Stability against breakup of charges (−4, +3, +3, −2) of masses (2, 1, 1, 1)

Four point charges move in continuous three-dimensional space, with H = Σ pᵢ²/2mᵢ + Σᵢ<ⱼ qᵢqⱼ/rᵢⱼ and ħ = 1. Particles 1 to 4 have charges −4, +3, +3, −2 and masses 2, 1, 1, 1. E is the bottom of the spectrum, at zero total momentum, with identical particles symmetric in space. Labels such as 12 name groups of particles. Is there a bound state, and by how much?

All bounds are rounded outwards (lower ones down, upper ones up). Percentages come from the printed numbers and, except the first trial function's, are rounded down.

By the HVZ theorem the continuum starts at the lowest breakup into two fragments. A trial energy proves binding only against lower bounds on those. A fragment with no attraction counts as 0, and a pair with attraction −g/r and ν = 1/mᵢ + 1/mⱼ has −g²/(2ν). Triples are bounded below by a verified local energy (Barta) or by their pairs. Upper bounds come from Gaussians or from their own breakups. Rounded outwards:
12, 13: g = 12, ν = 1.5, energy −48
24, 34: g = 6, ν = 2, energy −9
123: [−58.908, −58.753], at least 22% below its pair 12
124, 134: [−48.080, −48.000], not shown to be below its pair 12
234: [−9.013, −9.000], not shown to be below its pair 24

The breakups, up to symmetry, are:
fragments | their charges | energy
123 + 4 | +2, −2 | [−58.908, −58.753]
12 + 34 | −1, +1 | −57
124 + 3 | −3, +3 | [−48.080, −48.000]
234 + 1 | +4, −4 | [−9.013, −9.000]
14 + 23 | −6, +6 | 0
The lowest is 123 + 4. If the lowest breakup has oppositely charged fragments, their 1/r tail binds them. Here every breakup is of that type. So the system is bound whatever a trial function gives.

A first trial function is exp(−Σ aᵢⱼrᵢⱼ²), with a₁₂ = a₁₃ = 9.7, a₂₄ = a₃₄ = 0.77 and the rest zero. Its kinetic energy is (3/2)Σaν ≈ (3/2)(2 × 9.7 × 1.5 + 2 × 0.77 × 2) ≈ 48.3. Each ⟨1/r⟩ is √(8/(πΩ)), where Ω is the pair's resistance in a network of conductances aᵢⱼ: Ω₁₂ = Ω₁₃ = 0.09930, Ω₁₄ = 0.7009, Ω₂₃ = 0.1910, Ω₂₄ = Ω₃₄ = 0.6971. The potential energy is −24 × 5.064 + 8 × 1.906 + 9 × 3.651 − 12 × 1.911 ≈ −96.4. The total, about −48.1, is 18% short of −58.908.

Sums of such Gaussians, symmetrized and with every aᵢⱼ locally optimized as a random search adds terms, under a growing cap on their widths, give in ball arithmetic the upper bounds U. Margins are relative, and rounded down.
Gaussians | U | margin below −58.908 | below −58.753 (no proof) | seconds
1 | −55.0 | −6.64% | −6.39% | 0.02
3 | −61.7 | 4.73% | 5.01% | 0.07
8 | −63.5 | 7.79% | 8.07% | 0.3
20 | −64.227 | 9.02% | 9.31% | 1.0
60 | −64.345 | 9.22% | 9.51% | 2.9
200 | −64.354 | 9.24% | 9.53% | 13

U first passes −58.908 with three Gaussians. The system is bound, by at least 5.44. A separate splitting of H into triples gives E ≥ −68.07, so the binding energy is at most 9.32.

In the last trial state (⟨1/r⟩ is rounded so as to raise the energy, and ⟨r⟩ is uncertified):
pairs | qᵢqⱼ | ⟨1/r⟩ | ⟨r⟩ | ⟨r⟩ of the pair alone
12, 13 | −12 | 6.1153 | 0.270 | 0.188
14 | +8 | 2.1418 | 0.611 | –
23 | +9 | 3.2857 | 0.402 | –
24, 34 | −6 | 2.3869 | 0.599 | 0.500